Borromean windows of AABB and its parts, in exponential wells

Particles move in the three-dimensional continuum at zero total momentum, with H = Σkᵢpᵢ² + gΣxᵢⱼ v(rᵢⱼ), p = −i∇ and v(r) = −exp(−r). Here k = ħ²/2m is 1/5 for A and 1 for B, and x is 0.17 for AA, 1 for AB and 1.7 for BB. Like particles are bosons. For AAB, ABB and AABB, numbered as written, bound the critical g above which H has negative spectrum. Which can be bound while none of their parts is?

Bounds are rounded outwards (lower ones down, upper ones up), which can only narrow a proved window. The table's ratios come from the printed bounds, and are also rounded outwards.

Counting nodes at zero energy shows that p² + gv first binds at g₀ ∈ [1.4457, 1.4458]. So a pair binds at g₀(kᵢ + kⱼ)/x, which is in [3.401, 3.402] for AA, [1.734, 1.735] for AB and [1.700, 1.701] for BB.
If the kinetic energy T is at least Σaᵢⱼpᵢⱼ², with each pᵢⱼ conjugate to rᵢⱼ, then H ≥ 0 for g ≤ g₀ min(a/x). The naive shares (kᵢ + kⱼ)/(number of bodies − 1) drop each pair's overall motion, and Hall and Post's (kᵢ + kⱼ)(mᵢ + mⱼ)/Σm do not. Better still, take a simplex with squared edges Dᵢⱼ, put (Dⱼₗ − Dᵢₗ)/2Dᵢⱼ of each spectator's pₗ into pᵢⱼ, match T whenever pᵢ = −pⱼ and the rest vanish, and tune D until a is nearly proportional to x. Shares and their equations are exact rationals, used unrounded, and decimals of a/x are rounded down. In the other direction, a trial state has negative energy above g = ⟨T⟩/⟨−Σxv⟩.

AAB. For AA and AB, the naive a/x = (20/17, 3/5) gives 0.867, and Hall and Post's (2.139, 0.6545) gives 0.946. Edges D₁₂ = 24 and D₁₃ = 31 give p₁₂ = (p₁ − p₂)/2 and p₁₃ = (p₁ − p₃)/2 + (7/62)p₂. Matching needs
a₁₂ + 0.2997 a₁₃ ≈ 0.4
(1/4) a₁₂ + 1.3757 a₁₃ ≈ 1.2
so T = 0.14656 p₁₂² + 0.84568 (p₁₃² + p₂₃²). Now a/x ≥ (0.8621, 0.8456), and nothing binds up to 1.222. A Gaussian with ⟨r²⟩ ≈ (12.1, 15.4) has ⟨T⟩ ≤ 0.2740 and ⟨Σxv⟩ ≤ −0.1478, so its energy is negative from g = 1.854.

ABB. For AB and BB, the naive a/x = (3/5, 10/17) gives 0.850, and Hall and Post's (36/35, 0.3361) gives only 0.485. Edges D₁₂ = 19 and D₂₃ = 25 give p₁₂ = (p₁ − p₂)/2 + (3/19)p₃ and p₂₃ = (p₂ − p₃)/2. Matching needs
1.1170 a₁₂ + (1/4) a₂₃ ≈ 1.2
0.8657 a₁₂ + a₂₃ ≈ 2
so T ≈ 0.7772 (p₁₂² + p₁₃²) + 1.327 p₂₃². Now a/x ≥ (0.7772, 0.7806), and nothing binds up to 1.123. A Gaussian with ⟨r²⟩ ≈ (13.6, 17.5) has ⟨T⟩ ≤ 0.4266 and ⟨Σxv⟩ ≤ −0.2501, so its energy is negative from g = 1.706.

AABB. For AA, AB and BB, the naive a/x = (0.7843, 2/5, 0.3921) gives 0.566, and Hall and Post's (1.960, 3/5, 0.1960) gives only 0.283. Edges D₁₂ = 62, D₁₃ = 88 and D₃₄ = 113 give p₁₂ = (p₁ − p₂)/2, p₁₃ = (p₁ − p₃)/2 + (13/88)p₂ + (25/176)p₄ and p₃₄ = (p₃ − p₄)/2. Matching needs
a₁₂ + 0.4964 a₁₃ ≈ 0.4
(1/4) a₁₂ + 1.5477 a₁₃ + (1/4) a₃₄ ≈ 1.2
1.6489 a₁₃ + a₃₄ ≈ 2
so T ≈ 0.1055 p₁₂² + 0.5932 (p₁₃² + p₁₄² + p₂₃² + p₂₄²) + 1.022 p₃₄². Now a/x ≥ (0.6207, 0.5932, 0.6010), and nothing binds up to 0.857. A Gaussian with ⟨r²⟩ ≈ (10.5, 14.5, 18.2) has ⟨T⟩ ≤ 0.5183 and ⟨Σxv⟩ ≤ −0.3969, so its energy is negative from g = 1.306.

Sums of correlated Gaussians (their number and time in brackets) give upper bounds. The last column is the critical g relative to the g at which one of the cluster's pairs first binds, so it is at most 1.
cluster | critical g ≥ | ≤, small basis | ≤, large basis | ratio
AAB | 1.222 | 1.472 (8, 0.2 s) | 1.464 (32, 1.7 s) | [0.704, 0.845]
ABB | 1.123 | 1.364 (8, 0.2 s) | 1.354 (32, 1.3 s) | [0.660, 0.797]
AABB | 0.857 | 1.106 (10, 0.7 s) | 1.102 (48, 10 s) | [0.503, 0.649]
AAB is bound with no bound part for 1.464 < g ≤ 1.734. ABB is bound with no bound part for 1.354 < g ≤ 1.700. AABB is bound with no bound part for 1.102 < g ≤ 1.123.